Barta's rule for the spin-1/2 XXZ model on a square pyramid

The bonds ⟨ij⟩ are 1–2, 1–4, 1–5, 2–3, 2–5, 3–4, 3–5, 4–5. H = Σ J [SᵢˣSⱼˣ + SᵢʸSⱼʸ + Δ SᵢᶻSⱼᶻ], in the sector whose total Sᶻ is N below its maximum. Does Barta's rule, that E₀ ≥ min Hψ/ψ for positive ψ, apply to the lowest level E₀ of the sector named? Enclose that level.
  (a) N = 2; J = 4; Δ = 2; even under the site swap (1 2)(3 4) and even under the site swap (1 3)(2 4)
  (b) N = 2; J = 8 on 1–2, 1–4, 2–3, 3–4 and 4 elsewhere; Δ = −1/2; even under the site swap (1 2)(3 4) and even under the site swap (1 3)(2 4)

Bounds are rounded outwards (lower ones down, upper ones up). Percentages come from the rounded numbers as printed.

(a) The amplitudes (with their weights) are ψ₁ on ↓↓↑↑↑ (2), ψ₂ on ↓↑↓↑↑ (2), ψ₃ on ↓↑↑↓↑ (2), ψ₄ on ↓↑↑↑↓ (4). The weight w counts the configurations that share an amplitude, up to a sign. H is symmetric for the squared norm Σ wψ², and ⟨H⟩ = Σ wψ(Hψ)/Σ wψ². Now
  (Hψ)₁ = 4ψ₂ + 4ψ₄
  (Hψ)₂ = 4ψ₁ − 8ψ₂ + 4ψ₃ + 4ψ₄
  (Hψ)₃ = 4ψ₂ + 4ψ₄
  (Hψ)₄ = 2ψ₁ + 2ψ₂ + 2ψ₃
The rule needs every off-diagonal element of H to be negative or zero. Around ψ₂ → ψ₁ → ψ₄ → ψ₂ the elements are 4, 4, 2. An odd number are positive, and changing the signs of amplitudes keeps the elements' product. So they cannot all be made negative, and the rule does not apply.

For an upper bound, ψ = (−4, 12, −4, −1) has Hψ = (44, −132, 44, 8) and ⟨H⟩ = (−352 − 3168 − 352 − 32)/(32 + 288 + 32 + 4) = −976/89 ≤ −10.9662. Yet (2, 2, 3, 2) goes to (16, 12, 16, 14), from which the rule would give the false E₀ ≥ 16/3.

Making every off-diagonal element negative can only lower E₀, as replacing ψ by |ψ| shows, and then the rule holds. That matrix maps (5, 12, 5, 4) to (−64, −152, −64, −44), so E₀ ≥ −64/5 = −12.8. Completing squares keeps the signs:
  ⟨ψ|H + 11|ψ⟩ = (2/11)(11ψ₁ + 4ψ₂ + 4ψ₄)² + (2/11)(4ψ₂ + 11ψ₃ + 4ψ₄)² + (2/11)(ψ₂ + 12ψ₄)² + 12ψ₄² ≥ 0,
so E₀ ≥ −11.

Hence −11 ≤ E₀ ≤ −10.9662, a gap of 1.1% of the trial energy's depth below the best unsymmetrized configuration (at −8). Numerically (uncertified) E₀ ≈ −10.9770, so the lower bound has 68% of the slack.

(b) Now
  (Hψ)₁ = 8ψ₂ + 4ψ₄
  (Hψ)₂ = 8ψ₁ + 4ψ₂ + 8ψ₃ + 4ψ₄
  (Hψ)₃ = 8ψ₂ + 4ψ₄
  (Hψ)₄ = 2ψ₁ + 2ψ₂ + 2ψ₃ + 9ψ₄
Around ψ₂ → ψ₁ → ψ₄ → ψ₂ the elements are 8, 4, 2, so again the rule does not apply.

For an upper bound, ψ = (−8, 9, −8, 1) has Hψ = (76, −88, 76, −5) and ⟨H⟩ = (−1216 − 1584 − 1216 − 20)/(128 + 162 + 128 + 4) = −2018/211 ≤ −9.5639. Yet (2, 3, 2, 2) goes to (32, 52, 32, 32), from which the rule would give the false E₀ ≥ 16.

With its off-diagonal elements made negative, H maps (6, 7, 6, 2) to (−64, −76, −64, −20), so E₀ ≥ −76/7 ≥ −10.8572. Better,
  ⟨ψ|H + 48/5|ψ⟩ = (2/15)(12ψ₁ + 10ψ₂ + 5ψ₄)² + (2/15)(10ψ₂ + 12ψ₃ + 5ψ₄)² + (8/15)(ψ₂ − 10ψ₄)² + (72/5)ψ₄² ≥ 0,
so E₀ ≥ −48/5.

Hence −9.6 ≤ E₀ ≤ −9.5639, a gap of 0.38% of the trial energy's depth below the best unsymmetrized configuration (at 0). Numerically E₀ ≈ −9.5775, so the lower bound has 62% of the slack.